Casimir bounds for V₁₀ as a ring of 9 with one edge capped

All 10 sites are V⁴⁺ (s = 1/2). H = Σ J Sᵢ·Sⱼ over 11 bonds (model values, cm⁻¹):
J = 120 on 1–10, 2–10
J = 40 on 1–2, 1–9, 2–3, 3–4, 4–5, 5–6, 6–7, 7–8, 8–9
Bound E₀, the lowest of its 1024 energies, by splitting H into solvable pieces.

Bounds are rounded outwards (lower ones down, upper ones up). Gaps, the slack and its shares come from the printed numbers.

If H is a sum of pieces, E₀ is at least the sum of their lowest eigenvalues. S(A) sums the spins on the sites A, so S(A)² = Σ s(s+1) + 2Σ Sᵢ·Sⱼ. Two such spins of sizes a and b, coupled to c (written a ⊗ b → c), have S(A)·S(B) = [c(c+1) − a(a+1) − b(b+1)]/2. Images are under (1 2)(3 9)(4 8)(5 7).

Minimizing each bond, E₀ ≥ −9×40×(1/2)×(1/2 + 1) − 2×120×(1/2)×(1/2 + 1) = −450. That would need S₁·S(2,9,10) = −3×0.75 = −2.25, below its minimum −1.25.

A star is a site with some of its neighbours. A linear program shares the couplings among stars:
  20 S₁·S(2,9,10) ≥ −20×(1/2)×(3/2 + 1) = −25; likewise S₂·S(1,3,10)
  20 S₁·S(9,10) ≥ −20×(1/2)×(1 + 1) = −20; likewise S₂·S(3,10)
  40 S₄·S(3,5) ≥ −40×(1/2)×(1 + 1) = −40; likewise S₈·S(7,9)
  40 S₆·S(5,7) ≥ −40×(1/2)×(1 + 1) = −40
  80 S₁₀·S(1,2) ≥ −80×(1/2)×(1 + 1) = −80
Pairs in several pieces get their full J: 2×20 = 40 on 1–2, 1–9; 80 + 2×20 = 120 on 1–10 (and pairs equivalent by symmetry). So E₀ ≥ −2×25 − 2×20 − 2×40 − 40 − 80 = −290. No weights do better: ⟨Sᵢ·Sⱼ⟩ = −0.25 on 1–2; −0.5 on 1–9, 1–10, 2–3, 2–10, 3–4, 4–5, 5–6, 6–7, 7–8, 8–9 obeys all such inequalities at this energy. But it makes S(1,2,10)² = 2.25 + 2×(−0.25 − 2×0.5) = −0.25, below its minimum 0.75.

Adding triangles:
  20 S(1,2,10)² ≥ 20×(1/2)×(3/2) = 15
  40 S₃·S(2,4) ≥ −40×(1/2)×(1 + 1) = −40; likewise S₉·S(1,8)
  40 S₅·S(4,6) ≥ −40×(1/2)×(1 + 1) = −40; likewise S₇·S(6,8)
  80 S₁₀·S(1,2) ≥ −80×(1/2)×(1 + 1) = −80
Pairs in several pieces get their full J: 80 + 40 = 120 on 1–10 (and pairs equivalent by symmetry). Subtract the squares' s(s+1) terms, 60×0.75 = 45. So E₀ ≥ 15 − 2×40 − 2×40 − 80 − 45 = −270.

Any state's mean energy bounds E₀ from above. A collinear state with 3, 5, 7, 9, 10 down frustrates 1–2 and gives −2×30 − 8×10 + 10 = −130. In a coupled state Sᵢ acts as gᵢS(A) (projection theorem), with g = 1 at first. Joining A to B adds the energy K times the product S(A)·S(B), where K = Σ J gᵢgⱼ over the bonds between them:
  Align S(1,2) to 1: g = 1/2, inner bonds 40×0.25 = 10.
  Align S(3,5) to 1: g = 1/2.
  S(3,5) with S₄, 1 ⊗ 1/2 → 1/2: product (0.75 − 2 − 0.75)/2 = −1, K = 2×40×(1/2) = 40, energy −40; g scales by (2 − 1)/0.75 = 4/3 and −1/3.
  S(3,4,5) with S₇, 1/2 ⊗ 1/2 → 1: product (2 − 0.75 − 0.75)/2 = 0.25, K = 0, energy 0; g scales by 1/2 and 1/2.
  S(3,4,5,7) with S₆, 1 ⊗ 1/2 → 1/2: product (0.75 − 2 − 0.75)/2 = −1, K = 40×(1/3) + 40×(1/2) = 100/3, energy −100/3; g scales by (2 − 1)/0.75 = 4/3 and −1/3.
  S(1,2) with S₁₀, 1 ⊗ 1/2 → 1/2: product (0.75 − 2 − 0.75)/2 = −1, K = 2×120×(1/2) = 120, energy −120; g scales by (2 − 1)/0.75 = 4/3 and −1/3.
  S(3…7) with S₉, 1/2 ⊗ 1/2 → 1: product (2 − 0.75 − 0.75)/2 = 0.25, K = 0, energy 0; g scales by 1/2 and 1/2.
  S(3…7,9) with S₈, 1 ⊗ 1/2 → 1/2: product (0.75 − 2 − 0.75)/2 = −1, K = 40×(1/3) + 40×(1/2) = 100/3, energy −100/3; g scales by (2 − 1)/0.75 = 4/3 and −1/3.
  S(1,2,10) with S(3…9), 1/2 ⊗ 1/2 → 0: product (0 − 0.75 − 0.75)/2 = −0.75, K = 40×(2/3)×(2/3) + 40×(8/27)×(2/3) = 2080/81, energy −520/27.
So E₀ ≤ 10 − 40 − 2×100/3 − 120 − 520/27 = −6370/27, with S = 0.

method | certified E₀ | relative gap to −247.873
11 bonds | ≥ −450.00 | 82%
+ 16 stars | ≥ −290.00 | 17%
+ 1 triangle | ≥ −270.00 | 8.9%
+ mixtures of S(A)², S(B)², S(A)·S(B) (0.4 s) | ≥ −270.00 | 8.9%
SDP, ⟨O†O⟩ ≥ 0 for O linear in the spins (25 moments, <0.1 s) | ≥ −390.01 | 57%
SDP, O quadratic (351 moments, 0.2 s) | ≥ −247.964 | 0.037%
collinear | ≤ −130.00 | 48%
coupled | ≤ −235.92 | 4.8%
diagonalization (blocks ≤ 90, <0.1 s) | −247.874 to −247.873 | 0

Uncertified ⟨Sᵢ·Sⱼ⟩, averaged over images, in the ground state (coupled state in brackets): 0.225 (0.250) on 1–2, −0.382 (−0.241) on 1–9, −0.484 (−0.500) on 1–10, −0.476 (−0.500) on 3–4, −0.444 (−0.417) on 4–5, −0.456 (−0.417) on 5–6. The last split's slack, −247.873 + 270 = 22.127, divides among its pieces by how far their means in that state (from unrounded correlations) exceed their minima:
piece | mean | minimum | share with images
40 S₃·S(2,4) | −34.3 | −40 | 52%
40 S₅·S(4,6) | −36.0 | −40 | 36%
80 S₁₀·S(1,2) | −77.5 | −80 | 11%
20 S(1,2,10)² | 15.23 | 15 | 1%

Diagonalization finds S = 0 for the ground state. It puts other total spins, led by 1, above −229.68, so at least 18.193 cm⁻¹ higher.